The transverse-field Ising model on a 7-site fragment of the face-centred cubic lattice, at Γ = 2

With Pauli matrices on 7 sites, H = C − Γ Σ Xᵢ and C = Σ J ZᵢZⱼ over 12 bonds:
J = −1 on 1–2, 2–3, 2–4, 2–5, 2–6, 2–7, 3–5, 3–7, 4–6, 4–7, 5–7, 6–7
Bound the lowest energy E₀.

Bounds are rounded outwards (lower ones down, upper ones up), and the values g(b) are rounded down before they are summed. Errors come from the printed bounds.

C is least, −12, in 2 configurations, such as all up. So −12 − 7×2 = −26 ≤ E₀ ≤ −14, the energy with every X = 1. Give each site half of its bonds' energy, of size at most ½Σ|J|. Xᵢ anticommutes with that, so E₀ ≥ −√(2² + 0.5²) − 4×√(2² + 1.5²) − √(2² + 2.5²) − √(2² + 3²) ≥ −18.869.

No off-diagonal element is positive, so E₀ ≥ min Hψ/ψ over configurations, for any ψ > 0 (Barta). Take ψ = r^(C/2) with r = 0.783. If flipping site i raises C by 2bᵢ, then Hψ/ψ = Σ g(bᵢ) with g(b) = −b/2 − 2×0.783ᵇ, which is at least −3.461 at b = 6, −3.089 at 5, −2.752 at 4, −2.461 at 3, −2.227 at 2, −2.066 at 1, −2 at 0, −2.055 at −1, −2.263 at −2, −2.667 at −3, −3.321 at −4, −4.296 at −5, −5.679 at −6. The worst configuration at each value of C:
C | configurations | down spins of the worst | Hψ/ψ
−12 | 2 | {} | g(6) + g(5) + 4g(3) + g(1) ≥ −18.46
−10 | 2 | {1} | g(5) + g(4) + 4g(3) + g(−1) ≥ −17.74
−6 | 8 | {3} | g(4) + 3g(3) + 2g(1) + g(−3) ≥ −16.934
−4 | 12 | {1,3} | 3g(3) + g(2) + g(1) + g(−1) + g(−3) ≥ −16.398
−2 | 12 | {1…6} | g(4) + 5g(1) + g(−5) ≥ −17.378
0 | 32 | {2} | g(3) + 4g(1) + g(−1) + g(−6) ≥ −18.459
2 | 40 | {2,3} | 3g(1) + 3g(−1) + g(−4) ≥ −15.684
4 | 18 | {1,3,4,5} | g(1) + 4g(−1) + g(−2) + g(−3) ≥ −15.216
6 | 2 | {1,3,4,5,6} | 5g(−1) + g(−3) + g(−4) ≥ −16.263
So Barta's bound is E₀ ≥ −18.46.

The eigenvector certifies −16.91147 ≤ E₀ ≤ −16.91146. It has mean X ≈ 0.69, and weight ≈ 0.36 on the 2 minima of C. Optimized Barta and Rayleigh bounds, with sizes counted after symmetry, and errors from that upper end relative to the 2.91146 that it gains below −14:
  log ψ ∝ C (1 parameter): −18.457 (53%) and −16.799 (3.9%)
  a weight per bond (5 parameters): −17.687 (27%) and −16.805 (3.7%)
  + ZᵢZⱼ at distance 2 (8 parameters): −17.329 (14%) and −16.883 (0.98%)
  + any function of each bᵢ (16 parameters): −16.925 (0.47%) and −16.9114 (<0.01%)
Minimizing ⟨H⟩ subject only to ⟨O†O⟩ ≥ 0 needs no enumeration. It gives −17.237 (11%; 28 moments) with O spanned by 1 and single Paulis, −17.237 (11%; 51 moments) with bond ZZ too and −16.9133 (0.063%; 191 moments, 0.2 s) with all bond strings.

The two simple lower bounds at other fields, each retuned:
Γ | anticommutation ≥ | r | Barta ≥ | E₀ ≤
0.25 | −12.17 | 0.531 | −12.30 | −12.08
1 | −14.19 | 0.685 | −14.23 | −13.27
3 | −24.61 | 0.8403 | −23.96 | −22.55
10 | −71.21 | 0.949 | −70.74 | −70.33